Free energy of the spin-½ Heisenberg ferromagnet in a field on the Shastry–Sutherland lattice at T = 5

The infinite Shastry–Sutherland lattice has sites A, B, C and D in each cell (x,y). The bonds are A–B, A–B(−1,0), A–C, A–C(0,−1), A–D(−1,−1), B–C, B–D, B–D(0,−1), C–D, C–D(−1,0) and their translates, where a bare letter means cell 0. Each site has Pauli matrices σ = (X, Y, Z), and H is the sum of −σᵢ·σⱼ over bonds and −Zᵢ over sites. Bound f = −T ln tr e^(−H/T) per site.

Bounds are rounded outwards (lower ones down, upper ones up). Gaps and their scale Δ come from the printed numbers, and Δ is rounded up.

Cover the lattice with copies of a tile of N sites. The product of their Gibbs states gives Nf ≤ −T ln tr e^(−H_tile/T) + ⟨cut bonds⟩ (Gibbs–Bogoliubov). For a lower bound, put bonds related by H's symmetries in one class, and divide each coupling in the tile by the share of its class that the tiles keep. H is then the mean of that tiling's symmetric images, and as f is concave in H, Nf is at least the scaled tile's free energy.

The tile 1 = A, 2 = B, 3 = C, 4 = D has these levels, with Sᶻ = ΣZᵢ/2.
total spin 0: 3, 7
total spin 1: −1, 3 (×2)
total spin 2: −5
These are without the field, which adds −2 Sᶻ.
The trace is e^(9/5) + e^(7/5) + e^(1) + 2e^(3/5) + 2e^(1/5) + … ≈ 23.995, and the cut bonds add −0.4061, so f ≤ −4.0738. Scaling 1–2, 1–3, 2–3, 2–4, 3–4 by 2 makes the trace e^(14/5) + e^(12/5) + e^(2) + e^(8/5) + e^(6/5) + … ≈ 50.114, so f ≥ −4.8929.

These are the bounds from the most compact tiles found, with times that leave out that search.
N | bonds kept | f ≥ | f ≤ | time
4 | 5 of 10 | −4.8929 | −4.0738 | 0.03 s
8 | 12 of 20 | −4.7352 | −4.1474 | 0.07 s
12 | 20 of 30 | −4.6577 | −4.1985 | 4 s

Now order the sites by y, then x, then letter. Give each a shield, a few earlier sites, and let h be its bonds to earlier sites plus its field. By strong subadditivity, f is at least the mean over sites of ⟨h⟩ − T[S(site and shield) − S(shield)]. Each term alone is at least −T ln λmax(R), where R is e^(−h/T) traced over the site.
A has the earlier neighbours B(−1,0), C(0,−1), D(−1,−1), and R has eigenvalues 2.071 (×2), 2.225 (×2), 2.354, 2.515, 2.681, 2.8499. Its shield then grows by D(−1,0).
B has the earlier neighbours A, D(0,−1), and R has eigenvalues 2.040, 2.175, 2.331, 2.4910. Its shield then grows by D(−1,0), C(1,−1).
C has the earlier neighbours B, A, D(−1,0), and R has eigenvalues 2.071 (×2), 2.225 (×2), 2.354, 2.515, 2.681, 2.8499. Its shield then grows by D(1,−1).
D has the earlier neighbours C, B, and R has eigenvalues 2.040, 2.175, 2.331, 2.4910. Its shield then grows by D(1,−1), D(−1,0).
So −(5/4) ln(2.8499 × 2.4910 × 2.8499 × 2.4910) gives f ≥ −4.90. The Markov entropy decomposition instead minimizes that mean over density matrices that agree wherever their images under H's symmetries overlap, with shields grown to k sites. Its gap to the best tiling's f ≤ −4.1985 is given relative to Δ = 0.998, the most that the best lower bound lets f lie below −T ln 2.
k | unknown averages | f ≥ | gap/Δ | time
2 | 47 | −4.5647 | 37% | 0.3 s
3 | 94 | −4.5273 | 33% | 0.4 s
4 | 440 | −4.4637 | 27% | 1 s

These are some uncertified averages in the density matrices that attain those bounds, with a dash where none of them holds the sites.
average | k = 2 | k = 3 | k = 4
⟨XX⟩ on A, B | 0.187 | 0.175 | 0.155
⟨ZZ⟩ on A, B | 0.335 | 0.336 | 0.343
⟨XX⟩ on A, D(−1,−1) | 0.182 | 0.170 | 0.160
⟨ZZ⟩ on A, D(−1,−1) | 0.334 | 0.335 | 0.347
⟨Z⟩ on A | 0.433 | 0.449 | 0.476
⟨ZZ⟩ on B(−1,0), C(0,−1) | 0.411 | 0.416 | 0.288
⟨ZZ⟩ on B, D(−1,0) | 0.374 | 0.276 | 0.268
⟨ZZ⟩ on A, D(0,−1) | 0.403 | 0.376 | 0.301
⟨ZZ⟩ on D(0,−1), D(−1,0) | – | 0.259 | 0.256

With translations as the only lattice symmetry, k = 3 gives −4.5332. For comparison, the high-temperature series −T ln 2 − (17/4)T⁻¹ − 3T⁻² + (77/24)T⁻³ is no bound. It is set beside the bounds on f here.
T | k = 3 ≥ | tiles ≤ | series
20 | −14.111 | −14.019 | −14.083
10 | −7.442 | −7.260 | −7.383
5 | −4.528 | −4.198 | −4.410
5/2 | −3.679 | −3.359 | −3.708
5/4 | −3.530 | −3.420 | −4.544